A local average in the hard-core lattice gas on a three-dimensional net with coordination 3 and 5

The infinite net has sites A, B, C and D in each cell (x,y,z). The bonds are A–B, A–B(1,0,0), A–C, A–D(0,1,0), A–D(0,0,−1), B–D, C–D, C–D(1,0,0) and their translates, where a bare letter means cell 0. Each site holds n = 0 or 1 particles. The Boltzmann weight has a factor (1 − nᵢnⱼ) for each bond and (1/3)^nᵢ for each site. Bound ⟨nᵢ⟩ on site B, averaged over the lattice's symmetries, in any periodic Gibbs state.

Bounds are rounded outwards (lower ones down, upper ones up), and the gaps between them come from the printed numbers.

Averaging over lattice symmetries keeps a state Gibbs. In a Gibbs state any finite set of free sites has Boltzmann probabilities given its boundary (the Dobrushin–Lanford–Ruelle equations), but the boundary's distribution is unknown. So any quantity's average lies between its least and greatest conditional mean, and terms that average to zero by symmetry may be added to it first. The tables give these conditional means, with one boundary state for each distinct row of means, and in each ⟨X⟩ is the wanted average. Boundary states that break an exclusion, or leave the free sites no allowed state, cannot occur and are left out.

Let site 0 = B be free, with the boundary 1 = A, 2 = A(−1,0,0), 3 = D. Take X = n₀.
boundary | odds 0:1 | X
000 | 3:1 | 1/4
001 | 1:0 | 0
X is least at 001, so ⟨X⟩ ≥ 0. X is greatest at 000, so ⟨X⟩ ≤ 1/4.

Let sites 0 = A and 1 = C be free, with the boundary 2 = B, 3 = B(1,0,0), 4 = D(0,1,0), 5 = D(0,0,−1), 6 = D, 7 = D(1,0,0). Take X = n₁, Y = n₀, V = (n₆ + n₇)/2 and W = (n₄ + n₅)/2. By symmetry ⟨Y⟩ = ⟨V⟩ and ⟨Y⟩ = ⟨W⟩.
boundary | odds 00:01:10 | X | Y | V | W | X − (7/16)(Y − V) + (2/23)(Y − W) | X + (1/4)(Y − V)
000000 | 3:1:1 | 1/5 | 1/5 | 0 | 0 | 239/1840 | 1/4
000001 | 3:0:1 | 0 | 1/4 | 1/2 | 0 | 0.131 | −0.063
000011 | 3:0:1 | 0 | 1/4 | 1 | 0 | 0.350 | −0.188
000100 | 3:1:0 | 1/4 | 0 | 0 | 1/2 | 0.207 | 1/4
000101 | 1:0:0 | 0 | 0 | 1/2 | 1/2 | 0.175 | −0.125
000111 | 1:0:0 | 0 | 0 | 1 | 1/2 | 0.394 | −0.250
001100 | 3:1:0 | 1/4 | 0 | 0 | 1 | 0.163 | 1/4
001101 | 1:0:0 | 0 | 0 | 1/2 | 1 | 0.132 | −0.125
001111 | 1:0:0 | 0 | 0 | 1 | 1 | 0.351 | −0.250
010000 | 3:1:0 | 1/4 | 0 | 0 | 0 | 0.250 | 1/4
010010 | 1:0:0 | 0 | 0 | 1/2 | 0 | 0.219 | −0.125
X − (7/16)(Y − V) + (2/23)(Y − W) is least at 000000, so ⟨X⟩ ≥ 239/1840. X + (1/4)(Y − V) is greatest at 000000, 000100 and two other rows, so ⟨X⟩ ≤ 1/4.

Let sites 0 = A, 1 = B and 2 = B(1,0,0) be free, with the boundary 3 = C, 4 = D(0,1,0), 5 = D(0,0,−1), 6 = A(−1,0,0), 7 = D, 8 = A(1,0,0), 9 = D(1,0,0). Take X = (n₁ + n₂)/2, Y = n₀, V = (n₄ + n₅ + n₆ + n₇ + n₈ + n₉)/6 and W = (n₄ + n₅)/2. By symmetry ⟨Y⟩ = ⟨V⟩ and ⟨Y⟩ = ⟨W⟩.
boundary | odds 000:001:010:011:100 | X | Y | V | W | X − (10/13)(Y − V) + (5/14)(Y − W) | X − (2/7)(Y − V) + (1/2)(Y − W)
0000000 | 9:3:3:1:3 | 4/19 | 3/19 | 0 | 0 | 503/3458 | 0.244
0000001 | 3:0:1:0:1 | 1/10 | 1/5 | 1/6 | 0 | 0.146 | 0.190
0000011 | 3:0:1:0:1 | 1/10 | 1/5 | 1/3 | 0 | 0.274 | 0.238
0000101 | 3:0:0:0:1 | 0 | 1/4 | 1/3 | 0 | 0.153 | 0.149
0000111 | 3:0:0:0:1 | 0 | 1/4 | 1/2 | 0 | 0.282 | 0.196
0001111 | 3:0:0:0:1 | 0 | 1/4 | 2/3 | 0 | 0.410 | 0.244
0010000 | 9:3:3:1:0 | 1/4 | 0 | 1/6 | 1/2 | 0.200 | 0.048
0010001 | 3:0:1:0:0 | 1/8 | 0 | 1/3 | 1/2 | 0.203 | −0.030
0010011 | 3:0:1:0:0 | 1/8 | 0 | 1/2 | 1/2 | 0.331 | 0.018
0010101 | 1:0:0:0:0 | 0 | 0 | 1/2 | 1/2 | 0.206 | −0.107
0010111 | 1:0:0:0:0 | 0 | 0 | 2/3 | 1/2 | 0.334 | −0.060
0011111 | 1:0:0:0:0 | 0 | 0 | 5/6 | 1/2 | 0.462 | −0.012
0110000 | 9:3:3:1:0 | 1/4 | 0 | 1/3 | 1 | 0.149 | −0.155
0110001 | 3:0:1:0:0 | 1/8 | 0 | 1/2 | 1 | 0.152 | −0.232
0110011 | 3:0:1:0:0 | 1/8 | 0 | 2/3 | 1 | 0.281 | −0.185
0110101 | 1:0:0:0:0 | 0 | 0 | 2/3 | 1 | 0.156 | −0.310
0110111 | 1:0:0:0:0 | 0 | 0 | 5/6 | 1 | 0.284 | −0.262
0111111 | 1:0:0:0:0 | 0 | 0 | 1 | 1 | 0.412 | −0.214
1000000 | 9:3:3:1:0 | 1/4 | 0 | 0 | 0 | 0.250 | 1/4
1000010 | 3:0:1:0:0 | 1/8 | 0 | 1/6 | 0 | 0.253 | 0.173
1001010 | 1:0:0:0:0 | 0 | 0 | 1/3 | 0 | 0.256 | 0.095
X − (10/13)(Y − V) + (5/14)(Y − W) is least at 0000000, so ⟨X⟩ ≥ 503/3458. X − (2/7)(Y − V) + (1/2)(Y − W) is greatest at 1000000, so ⟨X⟩ ≤ 1/4.

Using every such identity gives a linear program for the boundary states' probabilities. Each row below adds one set of free sites, which replaces any that it contains. Gaps are relative to |⟨nᵢ⟩|, which is 0.176 at the last row's midpoint.
region added | unknowns | ⟨nᵢ⟩ ≥ | ⟨nᵢ⟩ ≤ | gap | time
each single site | 24 | 0.099 | 0.239 | 80% | 0.02 s
A, C | 18 | 0.133 | 0.213 | 45% | <0.01 s
A, B | 54 | 0.156 | 0.181 | 14% | 0.03 s
D(0,0,−1), A | 142 | 0.165 | 0.181 | 9.1% | 0.05 s
A, B, C | 124 | 0.1713 | 0.1805 | 5.2% | 0.03 s
A, B, B(1,0,0) | 163 | 0.1736 | 0.1805 | 3.9% | 0.06 s
A, B, C, B(1,0,0) | 118 | 0.1736 | 0.1805 | 3.9% | 0.03 s
A, B, C, D, B(1,0,0) | 208 | 0.1743 | 0.1787 | 2.5% | 0.06 s
C(−1,0,0), A, B, C, D, B(1,0,0) | 176 | 0.1743 | 0.1787 | 2.5% | 0.05 s
A, B, C, A(1,0,0), B(1,0,0), C(1,0,0), B(2,0,0) | 352 | 0.1746 | 0.1781 | 2.0% | 0.3 s

In row 9, the range is [0.0000, 0.2501] from one region and its own symmetries alone, [0.1644, 0.1819] with identities between single sites and [0.1743, 0.1787] with those between pairs. The largest shifts, in total variation, that each neighbour alone can cause in a site's distribution sum to as much as 5×1/4 = 1.25, so Dobrushin's criterion does not apply. With the weight (1/3)^(nᵢ) changed to w^(nᵢ), row 9 gives [0.0884, 0.0892] at w = 1/8, [0.1241, 0.1261] at w = 1/5, [0.2228, 0.2307] at w = 1/2 and [0.2606, 0.2749] at w = 2/3.